Ranking 4 shapes of H₆⁵⁺

Shape I: Sites 1–6 are fixed at (0,1,1), (0,2,0), (1,0,1), (1,1,0), (1,1,2) and (2,2,2), in units of 3.5/√2.
Shape II: Sites 1–6 are fixed at (0,0,1), (0,1,0), (1,1,1), (1,2,2), (2,0,1) and (2,2,1), in units of 3.5/√2.
Shape III: Sites 1–6 are fixed at (0,0,0), (0,1,1), (1,0,1), (1,1,2), (1,2,1) and (2,1,1), in units of 3.5/√2.
Shape IV: Sites 1–6 are fixed at (0,0,2), (0,1,1), (1,0,1), (1,1,0), (1,1,2) and (2,2,2), in units of 3.5/√2.
Each site holds a proton. An electron in ℝ³ has H = −½Δ − Σ Zᵢ/rᵢ in atomic units, Zᵢ being the 6 charges and rᵢ its distances to them. How do I, II, III and IV rank by the ground energy E, and by E + U with the nuclear repulsion U?

Bounds are rounded outwards (lower ones down, upper ones up). Differences and the percentage come from the printed bounds.

First, each one's point group, its repulsion, and the upper bound from an atomic orbital exp(−Zᵢrᵢ) on the best site:
I (C₁): U = 8/3.5 + 1/√24.5 + 5/√36.75 + 1/7 is in [3.455388, 3.455389]. Site 1 feels the potential 4/3.5 + 1/6.06 ≈ 1.31, and gives E ≤ −1.80.
II (C₂): U = 7/3.5 + 2/√24.5 + 5/√36.75 + 1/7 is in [3.371704, 3.371705]. Site 3 feels the potential 5/3.5 ≈ 1.43, and gives E ≤ −1.92.
III (Cs): U = 10/3.5 + 2/√24.5 + 3/√36.75 is in [3.756075, 3.756076]. Site 2 feels the potential 4/3.5 + 1/4.95 ≈ 1.34, and gives E ≤ −1.84.
IV (Cs): U = 9/3.5 + 1/√24.5 + 4/√36.75 + 1/7 is in [3.576145, 3.576146]. Site 5 feels the potential 4/3.5 + 1/4.95 ≈ 1.34, and gives E ≤ −1.84.

By Lieb's monotonicity theorem, E can't fall if none of the 15 distances shrinks.
E(III) ≤ E(I): sending III's sites 1–6 to I's 2, 1, 4, 3, 5, 6 stretches R₁₆ from 6.06 to 7, R₂₆ from 4.95 to 6.06, R₃₆ from 3.5 to 6.06 and R₄₆ from 3.5 to 6.06.

Write E = −k²/2. Relative to −½Δ + k²/2, each k/rᵢ has the eigenvalue 1/n on the nth shell of Sturmians (hydrogen orbitals with exponent k) about its site. Raising these to 1/(N+1) past shell N can only strengthen the attraction, and dropping them only weaken it, so finite matrices enclose E (Birman–Schwinger). The table has these enclosures, and how many of the 6 pairs they order.
N | I | II | III | IV | by E | by E+U | time
2 | [−3.57, −1.01] | [−3.57, −0.97] | [−3.57, −1.08] | [−3.57, −1.06] | 0 | 0 | 0.2 s
4 | [−2.16, −1.59] | [−2.15, −1.56] | [−2.20, −1.75] | [−2.20, −1.68] | 0 | 0 | 0.2 s
6 | [−1.98, −1.84] | [−1.981, −1.890] | [−2.066, −1.983] | [−2.04, −1.92] | 2 | 4 | 0.4 s
8 | [−1.949, −1.909] | [−1.958, −1.922] | [−2.046, −2.016] | [−2.016, −1.982] | 4 | 6 | 1.7 s

N = 8 leaves open I/II, III/IV in E. The ground state is invariant under its point group, and the same shells give a floor ρ under the second invariant level. So an invariant Gaussian trial function with variance σ² has Temple's E ≥ ⟨H⟩ − σ²/(ρ − ⟨H⟩).
I: 678 functions (31 s) give E ≤ ⟨H⟩ ≤ −1.932961 and σ² ≤ 3.84×10⁻⁵; with ρ = −1.76, E(I) ≥ −1.932961 − 3.84×10⁻⁵/0.172961 ≥ −1.93319.
II: 364 functions (20 s) give E ≤ ⟨H⟩ ≤ −1.9429301 and σ² ≤ 2.33×10⁻⁵; with ρ = −1.63, E(II) ≥ −1.9429301 − 2.33×10⁻⁵/0.3129301 ≥ −1.943005.
III: 390 functions (20 s) give E ≤ ⟨H⟩ ≤ −2.034706 and σ² ≤ 3.41×10⁻⁵; with ρ = −1.83, E(III) ≥ −2.034706 − 3.41×10⁻⁵/0.204706 ≥ −2.03488.
IV: 441 functions (22 s) give E ≤ ⟨H⟩ ≤ −2.002451 and σ² ≤ 3.21×10⁻⁵; with ρ = −1.79, E(IV) ≥ −2.002451 − 3.21×10⁻⁵/0.212451 ≥ −2.00261.

With the best bounds above, the differences in E are IV − III in [0.03209, 0.03243], II − IV in [0.05944, 0.05968] and I − II in [0.00974, 0.01005]. So III < IV < II < I. The widest enclosure is 0.23% of the least difference between III and I, 0.101516. Despite a smaller U, II binds the electron better than I. The single orbitals wrongly put II below III and II below IV. The differences in E + U are I − II in [0.09342, 0.09373], IV − I in [0.05110, 0.05150] and III − IV in [0.14750, 0.14784]. So II < I < IV < III.